A polyomino of 13 squares in the magnetic field B = 1.5

· · ■ · ·
■ ■ ■ · ·
■ ■ ■ ■ ■
■ ■ ■ · ·
■ · · · ·

These unit squares have the origin at the picture's lower left corner. Bound the lowest eigenvalue λ₁ of the continuum (−i∇ − A)², with curl A = B and hard walls.

Bounds, including that on |A|, are rounded outwards (lower ones down, upper ones up). Percentages come from the printed bounds.

The flux is 1.5×13/2π = 3.10 quanta. Take A = B(0.1x − 0.6y + 1.4, 0.4x − 0.1y − 0.5).

hull corner | A/B | squared
(0, 4) | (−1, −0.9) | 1.81
(0, 0) | (1.4, −0.5) | 2.21
(1, 0) | (1.5, −0.1) | 2.26
(5, 2) | (0.7, 1.3) | 2.18
(5, 3) | (0.1, 1.2) | 1.45
(3, 5) | (−1.3, 0.2) | 1.73
(2, 5) | (−1.4, −0.2) | 2

So |A| ≤ 1.51B, and by the triangle inequality no √λₙ moves faster than 1.51 per unit of B. If the bound so carried for level n exceeds Ritz value n − 1, Lehmann–Goerisch restores tight lower bounds below n. Each step thus spends at least one level. At B = 0, where Lehmann–Goerisch starts the chain from Liu's bound on a higher level, 2.0678 ≤ λ₁ ≤ 2.0680. Each row carries one bound to the next field, checks it against the Ritz value below it, and encloses λ₁ there.

at the old B | new B | carried bound | Ritz | λ₁
λ₂₄ ≥ 30.86 | 0.03 | (√30.86 − 0.0453)² ≥ 30.35 | λ₂₃ ≤ 29.92 | 2.067 to 2.069
λ₂₃ ≥ 29.70 | 0.04 | (√29.70 − 0.0151)² ≥ 29.53 | λ₂₂ ≤ 29.21 | 2.068 to 2.069
λ₂₂ ≥ 28.87 | 0.11 | (√28.87 − 0.1057)² ≥ 27.74 | λ₂₁ ≤ 27.45 | 2.069 to 2.070
λ₂₀ ≥ 27.04 | 0.22 | (√27.04 − 0.1661)² ≥ 25.34 | λ₁₉ ≤ 25.12 | 2.075 to 2.076
λ₁₉ ≥ 24.99 | 0.27 | (√24.99 − 0.0755)² ≥ 24.24 | λ₁₈ ≤ 24.05 | 2.078 to 2.080
λ₁₈ ≥ 23.90 | 0.39 | (√23.90 − 0.1812)² ≥ 22.16 | λ₁₇ ≤ 21.96 | 2.090 to 2.092
λ₁₇ ≥ 21.80 | 0.42 | (√21.80 − 0.0453)² ≥ 21.37 | λ₁₆ ≤ 21.28 | 2.094 to 2.095
λ₁₆ ≥ 21.14 | 0.55 | (√21.14 − 0.1963)² ≥ 19.37 | λ₁₅ ≤ 19.27 | 2.113 to 2.114
λ₁₃ ≥ 18.74 | 0.72 | (√18.74 − 0.2567)² ≥ 16.58 | λ₁₂ ≤ 16.46 | 2.146 to 2.147
λ₁₂ ≥ 16.42 | 0.77 | (√16.42 − 0.0755)² ≥ 15.81 | λ₁₁ ≤ 15.66 | 2.157 to 2.158
λ₁₁ ≥ 15.58 | 0.89 | (√15.58 − 0.1812)² ≥ 14.18 | λ₁₀ ≤ 14.08 | 2.187 to 2.188
λ₁₀ ≥ 14.01 | 0.94 | (√14.01 − 0.0755)² ≥ 13.45 | λ₉ ≤ 13.34 | 2.200 to 2.202
λ₉ ≥ 13.27 | 1.03 | (√13.27 − 0.1359)² ≥ 12.29 | λ₈ ≤ 12.24 | 2.227 to 2.228
λ₈ ≥ 12.18 | 1.1 | (√12.18 − 0.1057)² ≥ 11.45 | λ₇ ≤ 11.31 | 2.249 to 2.250
λ₇ ≥ 11.25 | 1.17 | (√11.25 − 0.1057)² ≥ 10.55 | λ₆ ≤ 10.41 | 2.272 to 2.274
λ₆ ≥ 10.35 | 1.23 | (√10.35 − 0.0906)² ≥ 9.775 | λ₅ ≤ 9.643 | 2.294 to 2.295
λ₅ ≥ 9.555 | 1.5 | (√9.555 − 0.4077)² ≥ 7.200 | λ₄ ≤ 7.055 | 2.40172 to 2.40191

After 17 steps with 1761 quintic functions (6.1 s), 2.40172 ≤ λ₁ ≤ 2.40191, a width of 0.057% of the magnetic shift, which is about 2.40191 − 2.0678 = 0.33411. Also 4.194 ≤ λ₂ ≤ 4.195 and 6.626 ≤ λ₃ ≤ 6.635. The Landau bound λ₁ ≥ B reaches 62% of λ₁, and the diamagnetic bound, which is the field-free 2.0678, reaches 86%. Uncertified, the field-free state has the position covariance C ≈ [0.332, 0.016; 0.016, 0.304], so its shift B² det C/tr C ≈ 0.356 in the best linear gauge is 1.07 times the true one.